Temple's inequality by Wick ordering in three dimensions

(a) A particle in three dimensions has H = −∇² + V with V = 2x⁴ + 2x²y² + x²z²/10 + y⁴ + y²z²/5 + 2z⁴ + x² (ħ²/2m = 1). E₀ is its lowest energy. Enclose E₀ from the mean and variance of H in a Gaussian.
(b) As in (a), with V = 2x⁴ + 2x²y² + x²z²/10 + y⁴ + y²z²/5 + 2z⁴ + x² + z².
(c) As in (a), with V = 2x⁴ + 2x²y² + x²z²/10 + y⁴ + y²z²/5 + 2z⁴ + x² + 4z².

Bounds are rounded outwards (lower ones down, upper ones up), and energy variances are rounded up. Gaps and percentages come from the rounded numbers as printed.

(a) The ground state is unchanged by every reversal of coordinates that keeps V; let E₁ be the next such level. With V₀ = 4x² + 9y²/4 + 9z²/4,
  V − V₀ = 2(x² + y²/2 + z²/40 − 3/4)² + (1/2)(y² + 3z²/20 − 3/4)² + (159/80)(z² − 55/106)² − 6585/3392
V₀'s first such excited state is the one that grows as y² times its Gaussian, at 2 + 3/2 + 3/2 + 3 + 3 = 11, so E₁ ≥ 11 − 6585/3392 > 9 = ρ. If E₁ ≥ ρ, then (H − E₀)(H − ρ) ≥ 0, so a state of mean energy η < ρ and variance σ² gives Temple's bounds η − σ²/(ρ − η) ≤ E₀ ≤ η.

If a Gaussian φ² gives x the variance α, the Wick powers :x²: = x² − α, :x³: = x³ − 3αx and :x⁴: = x⁴ − 6αx² + 3α² are orthogonal, with ⟨(:xⁿ:)²⟩ = n!αⁿ. Mixed powers are their products. In them, the constant term of Hφ/φ is η and the rest gives σ².

Take φ = e^(−x² − y² − z²), with variances (1/4, 1/4, 1/4). Then
  Hφ/φ = 2x⁴ + 2x²y² + x²z²/10 + y⁴ + y²z²/5 + 2z⁴ − 3x² − 4y² − 4z² + 6
    = 2:x⁴: + 2:x²y²: + (1/10):x²z²: + :y⁴: + (1/5):y²z²: + 2:z⁴: + (21/40):x²: − (39/20):y²: − (37/40):z²: + 693/160
  σ² = 2²(3/32) + 2²(1/64) + (1/10)²(1/64) + (3/32) + (1/5)²(1/64) + 2²(3/32) + (21/40)²(1/8) + (39/20)²(1/8) + (37/40)²(1/8) ≤ 1.53
with 31% of that from :y²:. So η = 693/160 and E₀ ≥ 693/160 − 1.53/(9 − 693/160) = 53167/13280 > 4.003.

Take φ = e^(−9x²/8 − 3y²/4 − z²), with variances (2/9, 1/3, 1/4). Then
  Hφ/φ = 2x⁴ + 2x²y² + x²z²/10 + y⁴ + y²z²/5 + 2z⁴ − 65x²/16 − 9y²/4 − 4z² + 23/4
    = 2:x⁴: + 2:x²y²: + (1/10):x²z²: + :y⁴: + (1/5):y²z²: + 2:z⁴: − (169/240):x²: + (11/45):y²: − (41/45):z²: + 769/180
  σ² = 2²(128/2187) + 2²(16/729) + (1/10)²(1/81) + (8/27) + (1/5)²(1/36) + 2²(3/32) + (169/240)²(8/81) + (11/45)²(2/9) + (41/45)²(1/8) ≤ 1.17
with 32% of that from :z⁴:. So η = 769/180 and E₀ ≥ 769/180 − 1.17/(9 − 769/180) > 4.024.

So 4.024 ≤ E₀ ≤ 4.273, a gap of 5.9% of the zero-point energy. Numerically (uncertified) E₀ ≈ 4.1973. On the same scale the lower bounds 4.003 and 4.024 miss it by 4.6% and 4.1%, and the upper bounds 4.332 and 4.273 by 3.2% and 1.8%.

(b) With V₀ = 4x² + 4y² + 4z²,
  V − V₀ = 2(x² + y²/2 + z²/40 − 3/4)² + (1/2)(y² + 3z²/20 − 5/2)² + (159/80)(z² − 34/53)² − 1343/265
V₀'s first such excited state is the one that grows as x² times its Gaussian, at 2 + 2 + 2 + 4 + 4 = 14, so E₁ ≥ 14 − 1343/265 > 89/10 = ρ.

Take φ = e^(−x² − y² − z²), with variances (1/4, 1/4, 1/4). Then
  Hφ/φ = 2x⁴ + 2x²y² + x²z²/10 + y⁴ + y²z²/5 + 2z⁴ − 3x² − 4y² − 3z² + 6
    = 2:x⁴: + 2:x²y²: + (1/10):x²z²: + :y⁴: + (1/5):y²z²: + 2:z⁴: + (21/40):x²: − (39/20):y²: + (3/40):z²: + 733/160
  σ² = 2²(3/32) + 2²(1/64) + (1/10)²(1/64) + (3/32) + (1/5)²(1/64) + 2²(3/32) + (21/40)²(1/8) + (39/20)²(1/8) + (3/40)²(1/8) ≤ 1.42
with 33% of that from :y²:. So η = 733/160 and E₀ ≥ 733/160 − 1.42/(89/10 − 733/160) > 4.252.

Take φ = e^(−7x²/6 − 5y²/6 − z²), with variances (3/14, 3/10, 1/4). Then
  Hφ/φ = 2x⁴ + 2x²y² + x²z²/10 + y⁴ + y²z²/5 + 2z⁴ − 40x²/9 − 25y²/9 − 3z² + 6
    = 2:x⁴: + 2:x²y²: + (1/10):x²z²: + :y⁴: + (1/5):y²z²: + 2:z⁴: − (629/504):x²: − (629/1260):y²: + (57/700):z²: + 88861/19600
  σ² = 2²(243/4802) + 2²(81/4900) + (1/10)²(9/784) + (243/1250) + (1/5)²(9/400) + 2²(3/32) + (629/504)²(9/98) + (629/1260)²(9/50) + (57/700)²(1/8) ≤ 1.03
with 36% of that from :z⁴:. So η = 88861/19600 and E₀ ≥ 88861/19600 − 1.03/(89/10 − 88861/19600) > 4.297.

So 4.297 ≤ E₀ ≤ 4.534, a gap of 5.3% of the zero-point energy. Numerically (uncertified) E₀ ≈ 4.4662. On the same scale the lower bounds 4.252 and 4.297 miss it by 4.8% and 3.8%, and the upper bounds 4.582 and 4.534 by 2.6% and 1.5%.

(c) With V₀ = 4x² + 4y² + 4z²,
  V − V₀ = 2(x² + y²/2 + z²/40 − 3/4)² + (1/2)(y² + 3z²/20 − 5/2)² + (159/80)(z² + 6/53)² − 1133/265
V₀'s first such excited state is the one that grows as x² times its Gaussian, at 2 + 2 + 2 + 4 + 4 = 14, so E₁ ≥ 14 − 1133/265 > 97/10 = ρ.

Take φ = e^(−x² − y² − 3z²/2), with variances (1/4, 1/4, 1/6). Then
  Hφ/φ = 2x⁴ + 2x²y² + x²z²/10 + y⁴ + y²z²/5 + 2z⁴ − 3x² − 4y² − 5z² + 7
    = 2:x⁴: + 2:x²y²: + (1/10):x²z²: + :y⁴: + (1/5):y²z²: + 2:z⁴: + (31/60):x²: − (59/30):y²: − (117/40):z²: + 317/60
  σ² = 2²(3/32) + 2²(1/64) + (1/10)²(1/144) + (3/32) + (1/5)²(1/144) + 2²(1/54) + (31/60)²(1/8) + (59/30)²(1/8) + (117/40)²(1/18) ≤ 1.6
with 30% of that from :y²:. So η = 317/60 and E₀ ≥ 317/60 − 1.6/(97/10 − 317/60) = 15649/3180 > 4.921.

Take φ = e^(−9x²/8 − 3y²/4 − 5z²/4), with variances (2/9, 1/3, 1/5). Then
  Hφ/φ = 2x⁴ + 2x²y² + x²z²/10 + y⁴ + y²z²/5 + 2z⁴ − 65x²/16 − 9y²/4 − 9z²/4 + 25/4
    = 2:x⁴: + 2:x²y²: + (1/10):x²z²: + :y⁴: + (1/5):y²z²: + 2:z⁴: − (851/1200):x²: + (211/900):y²: + (43/180):z²: + 9329/1800
  σ² = 2²(128/2187) + 2²(16/729) + (1/10)²(16/2025) + (8/27) + (1/5)²(4/225) + 2²(24/625) + (851/1200)²(8/81) + (211/900)²(2/9) + (43/180)²(2/25) ≤ 0.84
with 35% of that from :y⁴:. So η = 9329/1800 and E₀ ≥ 9329/1800 − 0.84/(97/10 − 9329/1800) > 4.996.

So 4.996 ≤ E₀ ≤ 5.183, a gap of 3.6% of the zero-point energy. Numerically (uncertified) E₀ ≈ 5.1374. On the same scale the lower bounds 4.921 and 4.996 miss it by 4.2% and 2.8%, and the upper bounds 5.284 and 5.183 by 2.9% and 0.89%.